Weighted cluster bounds for the ionic Hubbard model on the square bilayer at n = 3/4

Spin-½ electrons move on an infinite two-dimensional lattice with sites A, B, C and D in each cell. Each cell's bonds, with the far end's cell offset in brackets, are of two types:
  α: A–C, B–D, C–A(1,0), D–B(1,0), C–A(0,1), D–B(0,1), C–A(1,1), D–B(1,1)
  β (between the layers): A–B, C–D
Each site has five bonds.

  H = −Σ_bonds t T_ij + Σ_sites [U d_i + ε n_i],

with T_ij = Σ_σ (c†_iσ c_jσ + h.c.), n_i = n_i↑ + n_i↓ and d_i = n_i↑ n_i↓. Here t = 1 and U = 10; ε = −1 on A and D; ε = 1 on B and C. There are n = 3/4 electrons per site, or 3 per cell, and e is the ground-state energy per site. How well do clusters of 2 to 8 sites, and stars, bound e from below?

Bounds are rounded outwards (lower ones down, upper ones up), and levels are rounded down unless marked “about”. Unless stated otherwise, gaps and percentages come from the printed numbers.

Single bonds. Sharing each site's terms equally among its bonds writes H − μ Σ n_i, with μ = −1.2, as a sum of two-site operators h.
  α, 8 per cell (1 = A, 2 = C): h = −T_12 + 2(d_1 + d_2) + 0.04 n_1 + 0.44 n_2. Its covalent and two ionic singlets form [[0.48, −√2, −√2], [−√2, 2.08, 0], [−√2, 0, 2.88]]. With N = 0 to 4 electrons the lowest levels are 0, 0.24 − 0.2√26 ≥ −0.7799, −0.7698, 2.72 − 0.2√26 ≥ 1.7001 and 4.96.
  β, 2 per cell (1 = A, 2 = B): the same h as α.
A cell has ⟨Σ n_i⟩ = 3, so e ≥ [8 × (−0.7799) + 2 × (−0.7799) − 1.2 × 3]/4 ≥ −2.8498.

Stars. Give each site its own terms, with μ = 1.5, and half of each of its bonds. Its neighbours then enter through a single orbital 2, with hopping ½√(Σt²).
  A and D: Σt² = 5 × 1², so h = −√1.25 T_12 + 10 d_1 − 2.5 n_1, with lowest levels 0, −1.25 − 0.75√5 ≥ −2.9271, −3.5068, 1.25 − 1.75√5 ≥ −2.6632 and 5 for N = 0 to 4.
  B and C: Σt² = 5 × 1², so h = −√1.25 T_12 + 10 d_1 − 0.5 n_1, with lowest levels 0, −0.25 − 0.25√21 ≥ −1.3957, −1.9863, 4.25 − 0.25√381 ≥ −0.6299 and 9 for N = 0 to 4.
So e ≥ [2 × (−3.5068) + 2 × (−1.9863) + 1.5 × 3]/4 ≥ −1.6216.

Upper bounds come from trial states. Uncorrelated sites, filled at random so as to minimize just the on-site terms, have energy −0.25. A Hartree–Fock state in a tripled cell (local spins up to 0.43, a net spin of 0.09 per site, densities that differ by up to 0.60 on equivalent sites) gives e ≤ −0.8615. Separate strips holding 4/5 of the bonds, in matrix-product states of bond dimension 120, give e ≤ −0.9243. A gap is the distance from a lower bound to −0.9243, relative to the energy −0.25 + 0.9243 = 0.6743 gained over the uncorrelated sites.

Anderson's clusters. Averaging a ground state over the lattice's symmetries keeps its energy and gives equivalent terms equal means. The equivalent sites are A ~ D and B ~ C. So if a cluster operator h has the same total coefficient, for each type of term, as one cell of H − μ Σ n_i, then 4e − 3μ = ⟨h⟩, which is at least the lowest level λ of h over all sectors of particle number and Sᶻ. Each bound has its own best μ, and a cluster's means refer to a mixture of the lowest states of h with the right density. The table gives the lower bound on e when each total is shared equally, and when the shares are optimized. Sites are named by position, so B10 is site B of cell (1,0).
row | sites | shape | bonds | largest sector | equal weights | optimized | gap | seconds
(a) | A00 B00 C00 | path | 1α 1β | 9 | −2.9863 | −2.6848 | 261% | <0.1
(b) | A00 B00 C00 D00 | 4-ring | 2α 2β | 36 | −2.3914 | −2.3914 | 218% | <0.1
(c) | A00 C00 D00 A01 | star | 2α 1β | 36 | −2.1790 | −2.0678 | 170% | <0.1
(d) | A00 B00 C00 D00 A01 | 4-ring, one dangling site | 3α 2β | 100 | −2.1528 | −2.0051 | 160% | 0.1
(e) | A00 C00 D00 A01 A10 | star | 3α 1β | 100 | −1.8222 | −1.8128 | 132% | <0.1
(f) | A00 B00 C00 D00 A01 B01 | two 4-rings | 4α 3β | 400 | −2.0375 | −1.9495 | 152% | 0.3
(g) | A00 C00 D00 A01 A10 A11 | star | 4α 1β | 400 | −1.6358 | −1.6358 | 106% | 0.1
(h) | C00 D00 A01 B01 C01 D01 A11 | three 4-rings | 6α 3β | 1225 | −1.7020 | −1.6213 | 103% | 1
(i) | A00 B00 C00 D00 A01 A10 A11 | 4-ring, three dangling sites | 5α 2β | 1225 | −1.7346 | −1.5802 | 97% | 1
(j) | C00 D00 A01 B01 C01 D01 A11 B11 | six 4-rings | 8α 4β | 4900 | −1.5924 | −1.5924 | 99% | 2
(k) | A00 B00 C00 D00 A01 A10 A11 B11 | two 4-rings, two dangling sites | 6α 3β | 4900 | −1.7843 | −1.5548 | 94% | 5
With equal weights (f), (h), (i) and (k) each lose to some smaller cluster. Optimized, (i) with 7 sites beats every equal-weight row. At equal size, optimized (c) beats (b), (e) beats (d), (g) beats (f), (i) beats (h) and (k) beats (j) despite having fewer bonds.

Number the sites as listed, from 1. Row (a) has bonds α 13, β 12. Its optimized weights, at μ = 0.68, round to
  h = −8 T_13 − 2 T_12 + 20 d_1 + 1.81 d_2 + 18.19 d_3 − 3.36 n_1 − 1.2 n_2 + 1.84 n_3.
With 0, 1, 2, … electrons the lowest levels are about 0.00, −9.49, −12.779, −12.777, −11.55, 7.99, 34.56. The proved minimum gives e ≥ [−12.7795 + 0.68 × 3]/4 ≥ −2.6849. A separate certificate, not shown, has less rounded coefficients, and its own minimum over all particle numbers gives −2.6848.

Row (d) has bonds α 13 24 35, β 12 34. Its optimized weights, at μ = 1.3, round to
  h = −3.56 T_13 − 0.49 T_24 − 3.95 T_35 − 0.53 T_12 − 1.47 T_34 + 9.26 d_1 + 1.63 d_4 + 9.11 d_5 + 1.14 d_2 + 18.86 d_3 − 2.54 n_1 − 0.15 n_4 − 1.91 n_5 + 0.17 n_2 − 0.77 n_3.
The levels are about 0.00, −7.01, −11.42, −11.917, −11.923, −11.61, −10.10, −8.16, −2.28, 9.27, 29.60. The proved minimum gives e ≥ [−11.9228 + 1.3 × 3]/4 = −2.0057. A separate certificate with less rounded coefficients gives −2.0051.

Row (e) has bonds α 12 24 25, β 23. Its optimized weights, at μ = 1.69, round to
  h = −8(T_12 + T_24 + T_25)/3 − 2 T_23 + 17.7(d_1 + d_4 + d_5)/3 + 2.3 d_3 + 20 d_2 − 4.58(n_1 + n_4 + n_5)/3 − 0.8 n_3 − 1.38 n_2.
The levels are about 0.00, −6.44, −10.50, −11.47, −12.321, −12.320, −10.55, −6.68, −2.71, 6.30, 26.48. The proved minimum gives e ≥ [−12.3209 + 1.69 × 3]/4 ≥ −1.8128.

Row (k) has bonds α 13 24 35 36 37 48, β 12 34 78. In its certificate, at μ = 1.57, h is the sum over rows of the coefficient times the average of the operators.
operators | equal share | mean at equal shares (uncertified) | optimized coefficient, rounded
T_ij on α bonds, total −8:
  T_13, T_37 | 1/3 | 0.85 | −3.97
  T_24, T_48 | 1/3 | 1.20 | −0.54
  T_35, T_36 | 1/3 | 0.80 | −3.49
T_ij on β bonds, total −2:
  T_12, T_78 | 2/3 | 0.47 | −0.58
  T_34 | 1/3 | 0.14 | −1.42
d_i on A and D, total 20:
  d_1, d_7 | 2/5 | 0.03 | 10.02
  d_4 | 1/5 | 0.13 | 3.85
  d_5, d_6 | 2/5 | 0.03 | 6.13
d_i on B and C, total 20:
  d_2, d_8 | 2/3 | 0.02 | 1.5
  d_3 | 1/3 | 0.06 | 18.5
n_i on A and D, total −5.14:
  n_1, n_7 | 2/5 | 0.82 | −2.5
  n_4 | 1/5 | 0.91 | −0.91
  n_5, n_6 | 2/5 | 0.90 | −1.73
n_i on B and C, total −1.14:
  n_2, n_8 | 2/3 | 0.60 | −0.08
  n_3 | 1/3 | 0.69 | −1.06
The levels are about 0.00, −5.07, −8.27, −9.21, −10.09, −10.76, −10.929, −10.930, −10.88, −10.09, −9.23, −7.19, −4.68, −1.71, 1.77, 8.96, 27.44. The proved minimum gives e ≥ [−10.9298 + 1.57 × 3]/4 ≥ −1.5550. A separate certificate with less rounded coefficients gives −1.5548. Equal weights let ⟨T_24⟩ exceed ⟨T_35⟩ by 0.40, and the optimum brings both to about 0.75.

Reweighting (k) gains 0.2295, or 27% of its gap at equal weights. By the unrounded bounds of separate runs, reweighting only T_ij gives 52% of that gain, only d_i gives 25% and only n_i gives 5%. Reweighting all but T_ij gives 34%, all but d_i gives 54% and all but n_i gives 95%.

The gap 0.6305 of (k) splits among the terms of H by the difference of their uncertified means:
term | coefficient per site | mean in the bound | in the best trial state | part of the gap
T_ij on α bonds | −2 | 0.7515 | 0.3887 | 0.726
T_ij on β bonds | −0.5 | 0.5021 | 0.4851 | 0.009
d_i on A and D | 5 | 0.0335 | 0.0350 | 0.008
d_i on B and C | 5 | 0.0282 | 0.0119 | −0.082
n_i on A and D | −0.5 | 0.8593 | 0.8891 | −0.015
n_i on B and C | 0.5 | 0.6407 | 0.6110 | −0.015

Result: −1.5548 ≤ e ≤ −0.9243, a gap of 94%. The lower bound comes from the separate certificate for row (k). The best mean-field energy found, −0.8615, is too high by 0.0628 to 0.6933.